Lowest level of a quantum-well structure with 250 meV barriers

In this cross-section the outer rectangles reach to infinity. The inner columns are 8, 6 and 5 nm wide, and the inner rows, from the top, 8, 8 and 4 nm high.

  1    2    3   [4]   5
  6   [7]  [8]  [9]  10
[11] [12] [13] [14] [15]
 16  [17] [18] [19]  20
 21   22  [23]  24   25

Brackets mark the well material, with V = 0 and effective mass m = 0.045. Elsewhere V = 250 meV and m = 0.08. Bound the lowest level E of −∇·c∇ + V in the plane, where c = (38.1/m) meV·nm², and its binding energy below the continuum of the quantum wells. Where is the coarse lower bound's slack?

Bounds, including those on the binding energy, are rounded outwards (lower ones down, upper ones up). Gaps and binding energies come from the printed bounds.

In meV and nm, c = 846.7 in the well and 476.3 outside. Motion along any one column or row costs at least that line's one-dimensional lowest level ε.

line | well widths | ε ≥
column 1, 6, 11, 16, 21 | 8 nm | 50.6
column 2, 7, 12, 17, 22 | 20 nm | 13.4
column 3, 8, 13, 18, 23 | unbounded | 0
column 4, 9, 14, 19, 24 | unbounded | 0
column 5, 10, 15, 20, 25 | 8 nm | 50.6
row 1, 2, 3, 4, 5 | 5 nm | 86.6
row 6, 7, 8, 9, 10 | 19 nm | 14.6
row 11, 12, 13, 14, 15 | unbounded | 0
row 16, 17, 18, 19, 20 | 19 nm | 14.6
row 21, 22, 23, 24, 25 | 6 nm | 71.3

The outermost lines put the continuum's edge between 50.6960 and 50.6961. With ε as the potential along the other axis, and the smaller c throughout, the adiabatic bound is E ≥ 11.1 by columns and 12.9 by rows. Hard walls around a 19×20 nm rectangle give E ≤ 846.7×761π²/144400 ≤ 44.1, already a bound state.

Hersch's method gives each shared border its own number p, and adds p∫ψ² over that border to the energy on one side and −p∫ψ² on the other, which changes nothing in total. Each rectangle then separates into intervals with these Robin coefficients at their ends (c∂ψ/∂n + pψ = 0), and E is at least the lowest rectangle's level. The table gives each interval's two coefficients and its ground state, with rounded constants and coordinates measured within the rectangle, and adds up the exact levels, each rounded down.

rectangle | x ends: ground state | y ends: ground state | level ≥
1 | (open, −320): exp(0.672x) | (−75, open): exp(−0.157y) | 250 − 215.1 − 11.9 = 23.0
2 | (320, 25): sin(0.194x + 0.28) | (−340, open): exp(−0.714y) | 250 + 17.9 − 242.8 = 25.1
3 | (−25, −105): cosh(0.255x − 0.21) | (−305, open): exp(−0.640y) | 250 − 30.9 − 195.4 = 23.7
4 | (105, 325): cos(0.275x − 0.42) | (−185, open): exp(−0.219y) | 63.9 − 40.5 = 23.4
5 | (−325, open): exp(−0.682x) | (−10, open): exp(−0.0210y) | 250 − 221.8 − 0.3 = 27.9
6 | (open, −250): exp(0.525x) | (−210, 75): cosh(0.441(8−y) + 0.37) | 250 − 131.3 − 92.8 = 25.9
7 | (250, −20): sin(0.123x + 0.40) | (−45, 340): sin(0.106(8−y) + 0.26) | 12.8 + 9.5 = 22.3
8 | (20, 45): cos(0.110x − 0.21) | (−30, 305): sin(0.120(8−y) + 0.32) | 10.2 + 12.2 = 22.4
9 | (−45, 260): sin(0.155(5−x) + 0.47) | (−55, 185): sin(0.0594(8−y) + 0.27) | 20.2 + 2.9 = 23.1
10 | (−260, open): exp(−0.546x) | (−200, 10): cosh(0.421(8−y) + 0.050) | 250 − 142.0 − 84.4 = 23.6
11 | (open, −130): exp(0.154x) | (265, 210): cos(0.224y − 0.95) | −20.0 + 42.2 = 22.2
12 | (130, −20): sin(0.0963x + 0.56) | (85, 45): cos(0.130y − 0.66) | 7.8 + 14.3 = 22.1
13 | (20, 50): cos(0.114x − 0.20) | (70, 30): cos(0.115y − 0.62) | 10.9 + 11.2 = 22.1
14 | (−50, 125): sin(0.0885(5−x) + 0.54) | (90, 55): cos(0.137y − 0.66) | 6.6 + 15.9 = 22.5
15 | (−125, open): exp(−0.148x) | (250, 200): cos(0.219y − 0.93) | −18.5 + 40.7 = 22.2
16 | (open, −195): exp(0.409x) | (300, −265): sinh(0.556y + 1.4) | 250 − 79.9 − 147.1 = 23.0
17 | (195, −35): sin(0.0962x + 0.40) | (280, −85): sin(0.136y + 0.39) | 7.8 + 15.7 = 23.5
18 | (35, 60): cos(0.132x − 0.30) | (155, −70): sin(0.0937y + 0.47) | 14.8 + 7.4 = 22.2
19 | (−60, 210): sin(0.117(5−x) + 0.44) | (250, −90): sin(0.112y + 0.36) | 11.6 + 10.6 = 22.2
20 | (−210, open): exp(−0.441x) | (260, −250): sinh(0.525y + 2.0) | 250 − 92.6 − 131.1 = 26.3
21 | (open, −130): exp(0.273x) | (open, −300): exp(0.630y) | 250 − 35.5 − 189.0 = 25.5
22 | (130, −170): cosh(0.357x + 1.0) | (open, −280): exp(0.588y) | 250 − 60.8 − 164.7 = 24.5
23 | (170, 210): cos(0.246x − 0.68) | (open, −155): exp(0.183y) | 51.1 − 28.4 = 22.7
24 | (−210, 200): cosh(0.441(5−x) + 1.9) | (open, −250): exp(0.525y) | 250 − 92.8 − 131.3 = 25.9
25 | (−200, open): exp(−0.420x) | (open, −260): exp(0.546y) | 250 − 84.0 − 142.0 = 24.0

Hence E ≥ 22.1, set by rectangles 12 and 13. Subdividing tightens this. Each row below uses the optimal p on its grid for the lower bound, and Rayleigh–Ritz with piecewise biquadratic functions for the upper one. Those end in exponential tails.

parts per inner side | per open side | numbers p | lower | upper | gap/binding | time
1 | 1 | 40 | 22.49 | 25.62 | 11% | 9 ms
2 | 2 | 180 | 23.10 | 23.52 | 1.5% | 30 ms
4 | 4 | 760 | 23.267 | 23.354 | 0.32% | 80 ms
8 | 8 | 3120 | 23.323 | 23.346 | 0.084% | 0.3 s
16 | 17 | 13284 | 23.3389 | 23.3447 | 0.021% | 2.0 s

It binds by 27.3513 to 27.3572 meV (the table divides by the first), where the adiabatic bound allows 37.8 and the certificate 28.6.

With undivided rectangles, the best p makes all 25 levels equal, and their Lagrange multipliers act as probabilities. On the best trial state the 25 inequalities have a total slack of 23.3447 − 22.49 ≈ 0.85. The shares, uncertified, are:

rectangle | multiplier | trial probability | slack
13 | 21.2% | 22.3% | 0.3%
12 | 19.5% | 20.0% | 3.7%
8 | 11.7% | 12.0% | 0.6%
14 | 10.2% | 10.3% | 2.8%
7 | 9.6% | 9.8% | 2.6%
18 | 5.2% | 5.1% | 1.7%
9 | 5.0% | 5.0% | 2.6%
17 | 3.9% | 3.8% | 3.4%
15 | 3.8% | 3.1% | 5.6%
11 | 3.5% | 2.9% | 4.6%
19 | 2.2% | 2.0% | 3.0%
23 | 1.9% | 1.4% | 4.8%
10 | 0.3% | 0.4% | 15.1%
22 | 0.3% | 0.3% | 10.9%
6 | 0.3% | 0.3% | 13.5%
4 | 0.4% | 0.3% | 1.6%
3 | 0.2% | 0.2% | 3.2%
24, 20 (each) | 0.2% | 0.2% | 6.5%
16 | 0.2% | 0.2% | 5.8%
the other five together | 0.2% | 0.2% | 1.2%